One electron on the bare nuclei of C₂H₂Cl₂O (SMILES O=CC(Cl)Cl)

The 7 nuclei of C₂H₂Cl₂O are fixed by this idealized Z-matrix, in bohr and degrees:
O1
C2 O1 2.3
C3 C2 2.85 O1 124
Cl4 C3 3.35 C2 108 O1 120
Cl5 C3 3.35 C2 108 O1 −120
H6 C2 2.1 O1 120 C3 180
H7 C3 2.05 C2 111 O1 0
One nonrelativistic electron in ℝ³ has H = −½Δ − Σ Zᵢ/rᵢ in atomic units. We enclose the deepest levels of this ion, C₂H₂Cl₂O⁵⁵⁺.

Bounds are rounded outwards (lower ones down, upper ones up). Percentages come from the printed numbers.

Near a nucleus Z, the other 6 attract by Φ + U₁ + U₂ + …, where the multipole Uₗ has the angular mean square (Mₗrˡ)²/(2l+1), so M₁ is the field. Its 1s level should be near e = −Z²/2 − Φ. Distances are shown rounded, but all sums use them unrounded.
Cl4 and Cl5: Φ = 8/6.83 + 6/5.02 + 6/3.35 + 17/5.52 + 1/5.55 + 1/4.47 ≈ 7.641, so e ≈ −152.141. The fields at Cl4, 0.56 from Cl5, 0.53 from C3, 0.24 from C2, 0.17 from O1 and 2 more, combine to M₁ = 1.42; M₂ = 0.268 and M₃ = 0.056.

Cutting space into disjoint balls and their exterior, with Neumann conditions, lowers every level. For a nucleus alone in a ball of radius d, the slopes of hydrogen's regular s and p solutions at Zd give floors, in units of Z²: Cl (d = 0.9) has its first two levels above −0.501×289 and −0.126×289; O (d = 0.7) has no level under −0.503×64; C (d = 0.7) has no level under −0.522×36; H (d = 0.5) has no level under −3.056. In Cl4's ball the others attract by at most Σ Z/(distance − 0.9) ≈ 8/5.93 + 6/4.12 + 6/2.45 + 17/4.62 + 1/4.65 + 1/3.57, which rounds up to 9.5. The exterior's potential is harmonic, so it is lowest on some ball's surface. For each ball, here are that attraction, the floors under its first two levels, and the floor under the potential on its surface.
ball | others | first | second | surface
O1 | 11.5 | −43.7 | – | −23.0
C2 | 16.7 | −35.5 | – | −25.3
C3 | 18.8 | −37.6 | – | −27.4
Cl4, Cl5 | 9.5 | −154.3 | −46.0 | −28.4
H7 (the worst H) | 16.2 | −19.3 | – | −18.2
So at most 2 levels lie under ρ = −46, set by Cl4's second level, and the ground energy is at least −154.3, against −1568 for the united atom. The balls tried give no ρ a full hartree above the 1s levels of C and O, so those aren't enclosed.

With that count, Temple's lower bound lies about σ²/(−46 − e) under the energy of a trial function with variance σ². A plain 1s has σ² ≈ M₁²/Z² + 9M₂²/2Z⁴ + 45M₃²/Z⁶. The factor 1 + Σ Uₗ(1/(lZ²) + r/((l+1)Z)), over l ≤ L, cancels those multipoles and gains about 9M₁²/4Z⁴ + 15M₂²/2Z⁶ + 525M₃²/8Z⁸.
Cl4 and Cl5: σ² ≈ 1.42²/289 + 0.268²/18560 + 0.056²/536390 ≈ 0.0070, and with every remainder bounded it is at most 0.0070, costing 0.0070/106 = 6.6×10⁻⁵. Polarizing gains 5.4×10⁻⁵ + 2.2×10⁻⁸ + 3.0×10⁻¹¹, and leaves σ² ≤ 4.3×10⁻⁶, 2.8×10⁻⁸, 2.2×10⁻⁸ for L = 1, 2, 3.

Lehmann's method treats the 2 functions together: if (H−λ)(H−ρ) is negative on the span of m of them, m levels lie between λ and ρ. Terms between sites are bounded by Cauchy–Schwarz. This and Ritz's upper bounds take 0.2 s of interval arithmetic. The table has each level's enclosure without polarization, its widths before rounding as L grows, and the best enclosure.
level | near | L=0 | widths at L=1, 2, 3 | best | width/Φ
1 | Cl4/Cl5 | [−152.141529, −152.141462] | 4×10⁻⁸, 2×10⁻¹⁰, 2×10⁻¹⁰ | [−152.141517327, −152.141517326] | 1×10⁻⁸%
2 | Cl4/Cl5 | [−152.141529, −152.141462] | 4×10⁻⁸, 2×10⁻¹⁰, 2×10⁻¹⁰ | [−152.141517327, −152.141517326] | 1×10⁻⁸%

Cl4 and Cl5, 5.52 apart, have an element of H − e of at most 6×10⁻¹⁷ between their functions. Levels 1 and 2 aren't resolved, and differ by at most 1.0×10⁻⁹. The balls' −154.3 was 1.4% too low.